Gap at charge neutrality of a Dirac cone in a rectangular superlattice with plane group pm

In the infinite plane, H = σ·p + U + mσz with p = −i∇ and

U = −0.05 C₁ − 0.05 C₂ − 0.05 C₃
m = 0.1
C₁ = cos y
C₂ = sin y
C₃ = cos x cos y

The coordinates are the phases of the reciprocal basis vectors b₁ and b₂, the second anticlockwise of the first, and energies are in units of ħ|b₁| times the cone's velocity. Reciprocal vectors G = (h, j) have integer entries, and |G|² = h² + 0.5j². Number the bands in order as …, −1, 1, …, continuing from the bare cones. Bound Δ = min E₁(k) − max E₋₁(k). Γ is the point k = 0.

Bounds, including those on ‖W‖ and |k| below, are rounded outwards (lower ones down, upper ones up). Percentages and bounds on Δ come from the printed numbers.

Subdivision bounds the two entries of W = U + mσz: −0.02 ≤ 0.1 − 0.05 C₁ − 0.05 C₂ − 0.05 C₃ ≤ 0.22 and −0.22 ≤ −0.1 − 0.05 C₁ − 0.05 C₂ − 0.05 C₃ ≤ 0.02. So ‖W‖ ≤ 0.22.

H has no lowest level, so a truncated matrix A gives no bound by itself. In the window |E| < 0.68, and for |k| ≤ 0.613, an omitted wave keeps a margin d = |G| − 0.613 − 0.22 − 0.68. If every d is positive, the omitted block of H − E has an inverse between ±1/d, even while W is being switched on. So by the Schur complement, with N states kept, bands −1 and 1 lie between levels N/2 and N/2 + 1 of A − R and the same levels of A + R, where R = Σ W|p⟩⟨p|W/d over the omitted states. A bound counts only if it falls inside the window. Where a coarse search puts the edges:

states | least d | E₋₁ at (0, 0), in A | certified | E₁ at (0, 0), in A | certified
22 | (√3 − 0.613) − 0.9 ≈ 0.22 | −0.09892 | [−0.09894, −0.09890] | 0.09892 | [0.09890, 0.09894]

The lattice's symmetries, with the spin turned to match and time reversed for each reflection, leave 1/2 of the zone, a quadrilateral with corners X = (1/2, 0), X′ = (−1/2, 0), S = (1/2, 1/2) and S′ = (−1/2, 1/2).

k | bare cones | E₋₁ | E₁
(0, 0) | 0, 0 | [−0.099, −0.098] | [0.098, 0.099]
(0, 1/2) | −0.35, 0.35 | [−0.359, −0.356] | [0.356, 0.359]
X | −0.50, 0.50 | [−0.505, −0.503] | [0.503, 0.505]
S | −0.61, 0.61 | [−0.590, −0.586] | [0.586, 0.591]

A is affine in k. On a triangle, the top Ritz value of A + R in the centre's states up to band −1 is convex, and so greatest at a corner. Six triangles give E₋₁ ≤ −0.082, as the three worst cells each keep the better bound that the same test gave on a larger cell, from which they were cut:

corners | top Ritz value there | bound kept from a larger cell
(0, 0), X′, (−1/4, 1/8) | −0.035, −0.492, −0.274 | −0.082 on X, X′, (0, 1/4)
(0, 0), (−1/4, 1/8), (0, 1/4) | −0.062, −0.242, −0.162 | −0.082 on X, X′, (0, 1/4)
(0, 1/4), X′, S′ | −0.104, −0.447, −0.554 | –
(0, 1/4), S, S′ | −0.198, −0.319, −0.319 | –
X, (0, 0), (0, 1/4) | −0.452, −0.048, −0.099 | −0.082 on X, X′, (0, 1/4)
X, S, (0, 1/4) | −0.447, −0.554, −0.104 | –

For E₁, add to A − R a large multiple of the projector on the centre's states up to band −1. By its rank, the least eigenvalue is still at most the level that bounds E₁. That is concave, and so least at a corner. Six triangles give E₁ ≥ 0.074, as the three worst cells each keep the better bound that the same test gave on a larger cell, from which they were cut:

corners | least eigenvalue there | bound kept from a larger cell
(0, 0), X′, (−1/4, 1/8) | 0.035, 0.491, 0.274 | 0.074 on X, X′, (0, 1/4)
(0, 0), (−1/4, 1/8), (0, 1/4) | 0.062, 0.242, 0.161 | 0.074 on X, X′, (0, 1/4)
(0, 1/4), X′, S′ | 0.103, 0.445, 0.553 | –
(0, 1/4), S, S′ | 0.198, 0.310, 0.310 | –
X, (0, 0), (0, 1/4) | 0.450, 0.048, 0.098 | 0.074 on X, X′, (0, 1/4)
X, S, (0, 1/4) | 0.445, 0.553, 0.103 | –

Conversely, E₋₁ ≥ −0.098936 at Γ and E₁ ≤ 0.098936 there too, so Δ ≤ 0.197872. The slack is the distance to that, as a share of its size. Now bisect the worst cell repeatedly, each half keeping its parent's bound if that is better.

triangles | max E₋₁ ≤ | min E₁ ≥ | Δ ≥ | slack | time
6 + 6 | −0.082 | 0.074 | 0.156 | 21% | 36 ms
24 + 24 | −0.082 | 0.080 | 0.162 | 18% | 0.2 s
100 + 100 | −0.098899 | 0.098899 | 0.197798 | 0.037% | 0.6 s

So 0.197798 ≤ Δ ≤ 0.197872. Discarding the cells whose bounds rule them out puts the maximum within 0.0056 of Γ and the minimum within 0.0056 of Γ, up to symmetry.